The two lowest ³P° levels of C⁴⁺, with all forces screened at κ = 0.4

Two electrons move in continuous space around a fixed nucleus of charge 6. In atomic units,
H = p₁²/2 + p₂²/2 − 6exp(−0.4r₁)/r₁ − 6exp(−0.4r₂)/r₂ + exp(−0.4r₁₂)/r₁₂.
The ³P° sector has L = 1, odd parity and antisymmetry in the positions of 1 and 2. Its continuum starts at E∞, the screened 1s energy of C⁵⁺. Enclose its lowest levels E₁ ≤ E₂, relative to the binding energies Bₖ = E∞ − Eₖ, taking the bound on E₃ from a homotopy.

Bounds and the final ranges are rounded outwards (lower ends down, upper ends up). Gaps and shortfalls come from the printed numbers, unless stated otherwise.

The start. Dropping exp(−0.4r₁₂)/r₁₂ leaves H(0), two electrons in −6exp(−0.4r)/r. Counting nodes in interval arithmetic gives −15.715101484 ≤ E∞ ≤ −15.715101482. Every other orbital lies above −2.6, and twice that exceeds E∞, so below E∞ one electron stays in 1s. Screening raises a level by between 0 and 2.4:
orbital | Coulomb | screened ≥ | Coulomb + 2.4
2p | −4.5000 | −2.4590 | −2.1000
3p | −2.0000 | −0.3951 | 0.4000
There is no 4p level below −0.006.
Adding E∞, the lowest ³P° levels of H(0) are at least −18.1742 (1s2p), −16.1103 (1s3p) and −15.7212 (all the rest).

The homotopy. H(t) = H(0) + t exp(−0.4r₁₂)/r₁₂ increases with t, so E₃ ≥ −15.7212, which is H(0)'s bound, holds at t = 1 too, with no intermediate step.

Temple and Lehmann. Take the bound on E₃ as ρ = −15.7212. No level lies between E₂ and ρ, so (H − E₂)(H + 15.7212) ≥ 0. Any ψ with ⟨H⟩ < −15.7212 and variance σ² then gives E₂ ≥ ⟨H⟩ − σ²/(−15.7212 − ⟨H⟩). Temple's bound uses the second Rayleigh–Ritz function, and Lehmann's the function that maximizes the right-hand side, among
ψ = [w₂P(Ω) + w₁P(Ω − 2)] exp(−6r₁ − 1.7r₂) + w₂P(Ω − 2) exp(−9r₁ − 9r₂) − (1 ↔ 2),
where wⱼ = xⱼ + iyⱼ, and each P(n) is any polynomial of degree n in r₁, r₂, r₁₂ (absent for n < 0). The table gives the Ritz upper bound, that function's variance, the two lower bounds, and the gap from Lehmann to Ritz.
Ω | terms | Ritz | σ² | Temple | Lehmann | gap/B₂ | seconds
1 | 4 | −15.827 | 0.1028 | −16.80 | −16.76 | 5.4 | 0.02
2 | 12 | −15.864 | 0.160 | −17.0 | −16.23 | 2.1 | 0.06
3 | 28 | −15.884 | 0.0246 | −16.04 | −15.918 | 0.20 | 0.1
4 | 55 | −15.8868 | 0.01177 | −15.958 | −15.8946 | 0.045 | 0.3
5 | 96 | −15.88747 | 0.00250 | −15.903 | −15.88846 | 0.0057 | 0.8
6 | 154 | −15.88758 | 5.74e-4 | −15.8911 | −15.88774 | 9.3e-4 | 3
At Ω = 2, by the unrounded values, Lehmann gives up about 0.0045 in ⟨H⟩ to cut σ² from 0.160 to 0.0502. Interval arithmetic certifies −15.88774 ≤ E₂ ≤ −15.88758, and the upper bound gives the scale B₂ ≈ 0.1725.

A certificate of 9 terms:
ψ = (1 − 1.1r₂ + 0.087r₁₂ + 0.35r₂² + 0.081r₁² − 0.043r₁₂² − 0.12r₂³ − 0.052r₁²r₂ + 0.0089r₂r₁₂²) w₂ exp(−6r₁ − 1.7r₂) − (1 ↔ 2)
has ⟨H⟩ ≈ −15.8846 and σ² ≈ 0.0119. Subtracting 0.0119/0.1634 gives E₂ ≥ −15.958, which is 0.41 B₂ short of the upper bound. Refitting without each term in turn, with unrounded coefficients, multiplies the shortfall by 12, 9.3, 2.1, 3.5, 1.4, 1.7, 6.4, 1.5, 1.4.

What mattered for E₂. With the space at Ω = 5 restricted in one way at a time, the unrounded bounds lie this far from the unrounded Ritz value at Ω = 6, in units of B₂:
restriction | terms | Ritz above | Lehmann below
full space | 96 | 6.7e-4 | 0.0051
without exp(−9r₁ − 9r₂) | 76 | 0.0011 | 0.026
no r₁₂ in P | 41 | 0.0021 | 0.36
even powers of r₁₂ in P | 60 | 9.8e-4 | 0.19
P linear in r₁₂ | 68 | 6.9e-4 | 0.020
P quadratic in r₁₂ | 84 | 6.7e-4 | 0.0058
only the factor w₂ | 76 | 6.9e-4 | 0.0060

Level 1. The lower bound on E₂, rounded down, now serves as ρ = −15.89, with
ψ = [w₂P(Ω) + w₁P(Ω − 2)] exp(−6r₁ − 3.2r₂) + w₂P(Ω − 2) exp(−9r₁ − 9r₂) − (1 ↔ 2).
Ω | terms | Ritz | σ² | Temple | Lehmann | gap/B₁ | seconds
0 | 1 | −17.0 | 1.26 | −18.2 | −18.2 | 0.77 | 0.02
1 | 4 | −17.24 | 0.300 | −17.47 | −17.36 | 0.077 | 0.03
2 | 12 | −17.2735 | 0.0434 | −17.305 | −17.2790 | 0.0035 | 0.1
3 | 28 | −17.27505 | 0.00567 | −17.2792 | −17.27592 | 5.6e-4 | 0.2
4 | 55 | −17.27516 | 4.50e-4 | −17.27549 | −17.27531 | 9.6e-5 | 0.4
5 | 96 | −17.2751678 | 5.63e-5 | −17.275209 | −17.275189 | 1.4e-5 | 1
6 | 154 | −17.27516818 | 5.54e-6 | −17.2751722 | −17.2751709 | 1.7e-6 | 2
At Ω = 2, by the unrounded values, Lehmann gives up about 0.0027 in ⟨H⟩ to cut σ² from 0.0434 to 0.0113. So −17.2751709 ≤ E₁ ≤ −17.27516818, and the upper bound gives the scale B₁ ≈ 1.560.

A certificate of 8 terms:
ψ = (1 + 0.21r₂ + 0.21r₁₂ + 0.5r₂² − 0.19r₁r₂ + 0.2r₁r₁₂ − 0.13r₁₂² + 0.028r₁₂³) w₂ exp(−6r₁ − 3.2r₂) − (1 ↔ 2)
has ⟨H⟩ ≈ −17.27072 and σ² ≈ 0.0127. Subtracting 0.0127/1.38072 gives E₁ ≥ −17.2800, which is 0.0031 B₁ short of the upper bound. Refitted without each term in turn, the shortfall grows by factors of 290, 3.4, 6.1, 13, 3.2, 3.5, 2.2, 1.4.

Where the slack in E₁ is. By quadrature, each range of the larger distance holds these shares of the Ritz function's probability and variance:
max(r₁, r₂) | probability at Ω = 5 | σ² at Ω = 2 | σ² at Ω = 5
below 0.08 | < 0.1% | 6.2% | 11.5%
0.08 to 0.3 | 1.4% | 56.5% | 23.3%
0.3 to 1 | 53.0% | 24.5% | 49.1%
1 to 3 | 45.4% | 11.9% | 13.8%
above 3 | 0.2% | 0.9% | 2.3%

What follows. One unit of energy is about 27.211 eV, and the approximate values come from the lower ends. The last 2 columns show how far each lower bound falls short of the best upper one, divided by that level's scale.
k | Bₖ | ≈ Bₖ in eV | H(0) | Lehmann
1 | 1.56006669 to 1.56006942 | 42.5 | 0.58 | 1.7e-6
2 | 0.17247 to 0.17264 | 4.69 | 1.3 | 9.3e-4
Any third ³P° level is bound by at most 0.0061.